Grand potential of free fermions on the four-dimensional hypercubic lattice with two types of bond at T = 1/2

The infinite four-dimensional hypercubic lattice has a site at each integer (r₁,r₂,r₃,r₄). Sites that differ by (1,0,0,0), (0,1,0,0) or (0,0,1,0) share a bond of type 1, and those that differ by (0,0,0,1) share a bond of type 2. Spinless fermions hop with the one-particle matrix h, whose elements are −2 on type 1 and −1 on type 2, at zero chemical potential. With Boltzmann's constant 1, bound W = −T ln 2 − Ω, where Ω is the grand potential per site.

Bounds are rounded outwards (lower ones down, upper ones up), and the gaps between them come from the printed numbers.

Over h's eigenvalues ε, Ω = ⟨ε⟩/2 − T⟨ln 2cosh(ε/2T)⟩. So W is the mean of g(x) = (1/2) ln cosh(√x) over the spectrum of x = h². As a sum of T ln(1 + x/ν²) over Matsubara frequencies ν, g has derivatives of alternating sign. The largest absolute row sum of h is 14, so x ≤ 196.

Summing the squares in a row of hᵏ gives the diagonal of h²ᵏ.
h²: 6×2² + 2×1² = 26; h⁴: 26² + 12×8² + 18×4² + 2×1² = 1734; h⁶: 6×132² + 2×75² + 8×48² + 48×24² + 12×12² + 6×8² + 12×6² + 2×1² = 164420; h⁸: 1734² + 12×864² + 12×504² + 6×496² + 40×192² + 2×148² + 60×96² + 24×64² + 24×48² + 12×32² + 12×24² + 6×16² + 12×8² + 2×1² = 18735430.

For k = 0, 1, …, the moments mₖ = ⟨xᵏ⟩ begin 1, 26, 1734, 164420, 18735430, 2387390796, 327855573276, 47490972661704. The means of (196 − x)xᵏ begin 170, 3362, 175444, 13490890, 1284753484, 140073022740.

A Gauss, Radau or Lobatto rule replaces the spectrum by a few weighted nodes with the same moments up to order K, fixing none, one or both ends of x's range as nodes. The others are the roots of a polynomial that is orthogonal under the weight which vanishes at those ends. The rule integrates a Hermite interpolant of g, whose remainder has one sign, so rules with a node at 0 give lower bounds and the others upper bounds.
K = 1: Lobatto gives (85/98) g(0) + (13/98) g(196), so W ≥ 0.882.
   Gauss gives g(26), so W ≤ 2.203.
K = 2: Radau gives (529/867) g(0) + (338/867) g(867/13), so W ≥ 1.456.
   Radau gives 0.9647 g(1681/85) + 0.03532 g(196) ≈ 1.811 + 0.235, so W ≤ 2.046.
K = 3: Lobatto gives 0.5386 g(0) + 0.4480 g(52.18) + 0.01338 g(196) ≈ 0 + 1.4628 + 0.0890, so W ≥ 1.551.
   Gauss, from the roots of 529x² − 59668x + 634082, gives 0.8414 g(11.88) + 0.1586 g(100.9) ≈ 1.159 + 0.742, so W ≤ 1.901.
K = 4: Radau, from the roots of x² − 159.30x + 4300.2, gives 0.4401 g(0) + 0.48565 g(34.440) + 0.074277 g(124.86) ≈ 0 + 1.2567 + 0.3892, so W ≥ 1.645.
   Radau, from the roots of x² − 91.975x + 786.93, gives 0.7838 g(9.547) + 0.2101 g(82.43) + 0.006119 g(196) ≈ 0.940 + 0.881 + 0.041, so W ≤ 1.862.

Gaps are relative to the last row's midpoint, W ≈ 1.76.
K | W ≥ | W ≤ | gap/W
5 | 1.677 | 1.824 | 8.4%
6 | 1.707 | 1.808 | 5.7%
7 | 1.720 | 1.792 | 4.1%
8 | 1.733 | 1.784 | 2.9%
These rules and 8 exact moments took 0.08 s. The high-temperature series begins 13/2 − 289/4 + 16442/9 − 4550033/72 ≈ −61434, with growing terms. Over a range of T, K = 8 gives:
T | W ≥ | W ≤
2 | 1.12079 | 1.12104
1 | 1.4943 | 1.5038
1/2 | 1.733 | 1.784
1/4 | 1.857 | 1.952
1/8 | 1.919 | 2.039

The derivatives of ½√x tanh(√x/2T) and of √x alternate too. At K = 8, the first gives the energy −2.11 ≤ ⟨H − μN⟩ ≤ −1.98 per site. The second gives −2.13 ≤ Ω ≤ −1.98 at T = 0.